Consistent marginals for the spin-2 Heisenberg chain with a field along z

Each site n ∈ ℤ has a spin Sₙ of length 2 (ħ = 1), and

H = Σₙ [Sₙ·Sₙ₊₁ − Sᶻₙ].

Bound the ground-state energy per site, e, by requiring a cluster's density matrix to look translation invariant.

Gaps and percentages come from the printed, rounded numbers, unless stated otherwise.

On S₁S₂S₃, sharing each term equally among its copies gives

K = (1/2) (S₁·S₂ + S₂·S₃) − (1/3) (Sᶻ₁ + Sᶻ₂ + Sᶻ₃),

whose translates add up to H. The lowest sectors of K begin at −5 for total Sᶻ = 0 (19 states), −16/3 for 1 (18) and −17/3 for 2 (15). So e ≥ −17/3 (bounds are verified and rounded outwards). Averaged over translations, the true state has the same reduced density matrix (marginal) on S₁S₂ and S₂S₃, and minimizing ⟨K⟩ under that condition raises the bound to −5.051. To see what matters, each row below requires one more operator to have the same mean on all its copies in the cluster. Each was picked for its gain and simplicity, from up to 13 tried at that step. Any last rows that gained almost nothing are left out.

operator | copies' means in the previous optimal density matrix | e ≥ | part of the full gain so far | lost if only this row is dropped (from unrounded values)
Sᶻₙ | 1.67, −1.33, 1.67 | −5.104 | 91% | 7%
(Sᶻₙ)² | 1.03, 1.51, 1.03 | −5.088 | 94% | under 0.1%
(Sᶻₙ)³ | 0.17, 0.67, 0.17 | −5.085 | 94% | 0.6%
Sᶻₙ(Sᶻₙ₊₁)² | 0.02, −0.08 | −5.082 | 95% | 0.6%

The multipliers of these conditions add terms that cancel between translates. Rounded, they give the certificate

K′ = 0.5 S₁·S₂ + 0.5 S₂·S₃ − 0.24 Sᶻ₁ − 0.64 Sᶻ₂ − 0.12 Sᶻ₃ − 0.02 (Sᶻ₁)³ + 0.08 (Sᶻ₂)³ − 0.06 (Sᶻ₃)³ + 0.06 Sᶻ₁(Sᶻ₂)² − 0.06 Sᶻ₂(Sᶻ₃)².

The multiplier of (Sᶻₙ)² rounds to zero. The lowest sectors of K′ begin at −5.083 for total Sᶻ = 0, −5.0874 for 1 and −5.084 for 2. So e ≥ −5.088. The last row's −5.082 uses the multipliers before rounding, and the full −5.051 uses all the conditions, in separate certificates.

Matrix-product states of bond dimension χ give e ≤ −4.702 (χ = 2), −4.807 (χ = 4), −4.834 (χ = 8), −4.837 (χ = 16) and −4.838 (χ = 32). The best product state found has −4.125, so the correlation energy is about 0.713. The table's three lower bounds impose no condition, equal means for the terms of H, and equal marginals. The gap from the third to −4.838 is given relative to the correlation energy.

cluster | states | no condition | terms of H | marginals | gap | time
S₁S₂ | 25 | −6 | −6 | −6 | 163% | 0.3 s
S₁S₂S₃ | 125 | −17/3 | −5.104 | −5.051 | 30% | 0.1 s
S₁…S₄ | 625 | −5.166 | −5.044 | −5.003 | 23% | 1 s

Hence −5.003 ≤ e ≤ −4.838. The lower bound comes from the marginals on S₁…S₄, by a separate certificate that is not printed. On S₁…S₄, operators outside H close 20% of the gap left at −5.044.

uncertified mean | optimum on 3 spins | on 4 | trial state
Sₙ·Sₙ₊₁ | −4.917 | −4.837 | −4.662
Sᶻₙ | 0.134 | 0.165 | 0.176
(Sᶻₙ)² | 1.639 | 1.583 | 1.512
(Sᶻₙ)³ | 0.431 | 0.564 | 0.560
Sᶻₙ(Sᶻₙ₊₁)² | 0.017 | −0.032 | 0.018

The optimum has entropy 2.21 bits on S₁S₂S₃ but 2.62 on S₁S₂, a drop that no translation-invariant state can have. On S₁…S₄ the drop is 1.4 bits.

With coefficient g on O = Sᶻₙ, equal marginals within S₁S₂S₃ and freshly optimized trial states with χ ≤ 16 give:

g | e ≥ | e ≤ | product state | gap | ⟨O⟩ at the optimum | in the trial state
−0.25 | −5.003 | −4.761 | −4.008 | 32% | 0.019 | 0.032
−0.5 | −5.010 | −4.775 | −4.031 | 32% | 0.043 | 0.076
−1 | −5.051 | −4.837 | −4.125 | 30% | 0.134 | 0.177
−1.5 | −5.156 | −4.953 | −4.281 | 30% | 0.281 | 0.287
−2 | −5.330 | −5.125 | −4.500 | 33% | 0.414 | 0.402